Band bottom of a rhombohedral array of quantum dots with space group R3̄

A particle in the infinite continuum has H = −∇²/(4π²) + V. The cell is spanned by two unit vectors 120° apart and a perpendicular one of length 2, with extra translations (2/3, 1/3, 1/3) and (1/3, 2/3, 2/3). With centres in fractional coordinates, V = −20 in balls of radius 0.15 centred at (1/30, 13/60, 7/60), (7/60, 29/60, 47/60), (0.15, 0.7, 0.55), (11/60, 29/30, 7/60), (13/60, 11/60, 53/60) and (0.3, 0.45, 0.55); and V = 0 elsewhere. Bound its least energy E₀.

Bounds are rounded outwards (lower ones down, upper ones up), and each term in a sum's upper bound is rounded up. Percentage widths come from the printed numbers.

The balls fill f = 18×(4π/3)×0.15³/(2×√3/2) ≈ 0.146918 of the cell. So ⟨V⟩ ≈ −2.9384, its variance is σ² ≈ 50.133, and −20 ≤ E₀ ≤ −2.93. Wave vectors are listed in the reciprocal basis, so exp(2πi G·r) is periodic for integers G = (h, j, l) with j + l − h divisible by 3, and |G|² = (4/3)[h² + hj + j² + 0.1875l²]. The ground state is periodic, and every wave but the constant has kinetic energy t = |G|² ≥ 19/12. Temple's bound fails, since 19/12 − 20 doesn't exceed ⟨V⟩. Capping all those t at 19/12 lowers H to 19/12 + V minus 19/12 times the projector on the constant. So E is a lower bound if 19/12 + V − E is positive, with harmonic mean at least 19/12. At E = −18.67 that mean is 1/(0.146918/(19/12 − 1.33) + 0.853082/(19/12 + 18.67)) ≈ 1.608.

The Fourier coefficients are V(G) = V f F S, where F = 3(sin x − x cos x)/x³ at x = 2π|G| × radius, and S is the mean of exp(−2πi G·r) over the centres. Let w sum |V(G)|² over a set of equivalent G, so that by Parseval the w total σ². Among the first shells, it vanishes for (0, 2, 1). Off the constant, H ≥ t − 20, so by the Schur complement any E below −221/12 with Σ w/(t − 20 − E) ≤ ⟨V⟩ − E is a lower bound. Try E = −19.27, with F and w calculated from unrounded values:

G | count | t | x | F | S | w | w/(t − 0.73) ≤
(1, 0, 1) | 6 | 19/12 | 1.19 | 0.866 | 0.363 | 5.111 | 5.990
(0, 0, 3) | 2 | 2.25 | 1.41 | 0.814 | −0.588 | 3.952 | 2.600
(0, 1, 2) | 6 | 7/3 | 1.44 | 0.808 | 0.103 | 0.358 | 0.224
(1, 1, 0) | 6 | 4 | 1.88 | 0.687 | −0.074 | 0.133 | 0.041
(1, 0, 4) | 6 | 16/3 | 2.18 | 0.600 | −0.529 | 5.220 | 1.134
(2, −1, 3) | 6 | 6.25 | 2.36 | 0.544 | 0.373 | 2.131 | 0.387
(1, 1, 3) | 6 | 6.25 | 2.36 | 0.544 | −0.286 | 1.255 | 0.228

The remaining 31.973, or 64% of σ², has t ≥ 19/3 and adds at most 5.707. The total, 16.311, is under ⟨V⟩ − E ≥ 16.331, so E₀ ≥ −19.27, which is worse than −18.67.

In real space, cut out a ball of radius 0.175 around each dot, with a free (Neumann) wall, which can only lower the energy. These don't overlap, and H ≥ 0 between them. At E = −14.96 the radial solution sin(qr)/r has q ≈ 14.106, no node, and u′/u ≈ −15.22 at r = 0.15. The outer solution, with decay rate 24.302 and no slope at the wall, has the lower value −15.23 there. Joined, they make a positive u with Hu ≥ Eu, so E₀ ≥ −14.96, which is better than −18.67.

Now keep all waves below t = Λ, and write [g] for a function's matrix in them. Schur's bound subtracts ([V²] − [V]²)/(Λ − 20 − E) from [V]. Capping the kinetic energy at Λ replaces [V] by [1/(Λ + V − E)]⁻¹ − Λ + E, since a positive g is at least [1/g]⁻¹. Either way, E is a lower bound if t plus that matrix has no eigenvalue below E.

waves | Λ | Ritz (upper) | Schur | capped | width/(⟨V⟩ − E₀) | time
1 | 19/12 | −2.93 | −21.17 | −18.67 | 155% | 6 ms
15 | 4 | −6.66 | −22.30 | −17.08 | 103% | 8 ms
51 | 91/12 | −8.84 | −20.42 | −15.37 | 64% | 13 ms
155 | 16 | −12.34 | −15.72 | −13.89 | 15% | 34 ms
391 | 30.25 | −13.00 | −13.67 | −13.46 | 4.5% | 0.4 s
999 | 667/12 | −13.08 | −13.33 | −13.28 | 2.0% | 2.7 s

So −13.28 ≤ E₀ ≤ −13.08. The table's percentages take ⟨V⟩ − E₀ as 10.1416. From 155 waves on, the width falls about as Λ^−1.6. The Ritz state has kinetic energy 4.9, and 90% of its weight in the balls, which fill 15%.

Second-order perturbation theory has Σw/t ≈ 3.228 + 1.756 + 0.153 + 0.033 + 0.979 + 0.341 + 0.201, plus at most 5.049. Its energy, in [−14.68, −9.62], isn't placed on either side of E₀ by these bounds.

At other strengths:

V scaled by | ⟨V⟩ | capped, one wave | E₀ from 391 waves
−1 | 2.94 | 0.21 | [0.629, 0.673]
0.25 | −0.73 | −3.73 | [−1.579, −1.526]
1 | −2.94 | −18.67 | [−13.46, −13.00]
4 | −11.75 | −78.66 | [−72.1, −70.5]